Spectral gap of wires joined as a cube

The wires are GH of length 2; AB, AD, AE, BC, BH, CD, CG, DF, EF, EH, FG of length 3. The Hamiltonian is −d²/dx², with ψ continuous and outgoing slopes that add up to zero at each vertex, so λ₁ = 0. Bound the gap λ₂. How far does it rise when two vertices are merged?

Bounds are rounded outwards (lower ones down, upper ones up). Percentages and ratios come from the printed bounds.

No single cut disconnects the graph, so rearrangement compares it with a ring of the same length 35: λ₂ ≥ 4π²/1225 ≥ 0.0322.

From above, take ψ linear on each wire, with A = 0, B = −1, C = −1, D = 0, E = 1, F = 1, G = 0, H = 0.

wire | ℓ | ∫ψ′² | ∫ψ | ∫ψ²
AB | 3 | 1/3 | −3/2 | 1
AD | 3 | 0 | 0 | 0
AE | 3 | 1/3 | 3/2 | 1
BC | 3 | 0 | −3 | 3
BH | 3 | 1/3 | −3/2 | 1
CD | 3 | 1/3 | −3/2 | 1
CG | 3 | 1/3 | −3/2 | 1
DF | 3 | 1/3 | 3/2 | 1
EF | 3 | 0 | 3 | 3
EH | 3 | 1/3 | 3/2 | 1
FG | 3 | 1/3 | 3/2 | 1
GH | 2 | 0 | 0 | 0
all | 35 | 8/3 | 0 | 14

Its mean is zero, so λ₂ ≤ (8/3)/14 = 4/21 ≤ 0.1905.

On all such functions, ∫ψ′² − 0.18∫ψ² has the diagonal (0.46, 0.46, 0.46, 0.46, 0.46, 0.46, 0.6867, 0.6867) and the off-diagonals −0.56 for ℓ = 2 and −0.4233 for ℓ = 3. Of its pivots 0.460, 0.070, −2.09, 1.58, 0.347, 0.132, 0.330, 0.246, one is negative, so these functions' gap exceeds 0.18. The rest of a general ψ vanishes at the vertices, adds its energy without a cross term, and costs at least π²/9. By Cauchy–Schwarz, 1/λ₂ ≤ 1/0.18 + 9/π², so λ₂ ≥ 0.1546. Dividing the wires into equal elements, the same two arguments give:

length | nodes | lower | upper | width/upper | time
1 | 31 | 0.1678 | 0.1708 | 1.8% | 3 ms
1/2 | 66 | 0.16823 | 0.16896 | 0.43% | 6 ms
1/4 | 136 | 0.16833 | 0.16852 | 0.11% | 10 ms
1/8 | 276 | 0.168354 | 0.168400 | 0.027% | 50 ms

On a wire of length ℓ, a solution of energy k² is fixed by its end values, which allows an exact count. The number of levels below k² is Σ⌊kℓ/π⌋ plus the number of negative Gaussian pivots of the vertex matrix with diagonal Σ cot kℓ and off-diagonals −1/sin kℓ.

Here every kℓ is below π, so only the pivots count.

k | pivots, A to H | count
0.41031 | 1.06, 0.00018, −6373, 3.18, 0.707, 0.00035, 0.579, 0.416 | 1
0.41032 | 1.06, −3.5×10⁻⁶, 321801, 3.18, 0.707, −7.0×10⁻⁶, 0.578, 0.416 | 2

The count alone gives 0.1683542 ≤ λ₂ ≤ 0.1683626, and its lower bound is 5.2 times the first one.

Merging is one constraint, so the new gap lies between λ₂ and λ₃. The same count gives λ₃ ≤ 0.1819, and is repeated for seven of the 28 pairs, starting where the trial ψ differs most.

merged | trial ψ at its vertices | new λ₂ ≥ | new λ₂ ≤ | change of midpoint
B with E | −1, 1 | 0.18186 | 0.18187 | +8.0%
A with B | 0, −1 | 0.17387 | 0.17388 | +3.3%
B with D | −1, 0 | 0.17147 | 0.17148 | +1.9%
C with G | −1, 0 | 0.17466 | 0.17467 | +3.7%
E with G | 1, 0 | 0.17224 | 0.17225 | +2.3%
A with D | 0, 0 | 0.16836 | 0.16837 | unresolved
D with G | 0, 0 | 0.16836 | 0.16837 | unresolved

Among these, the largest rise is 8.0%, for B with E.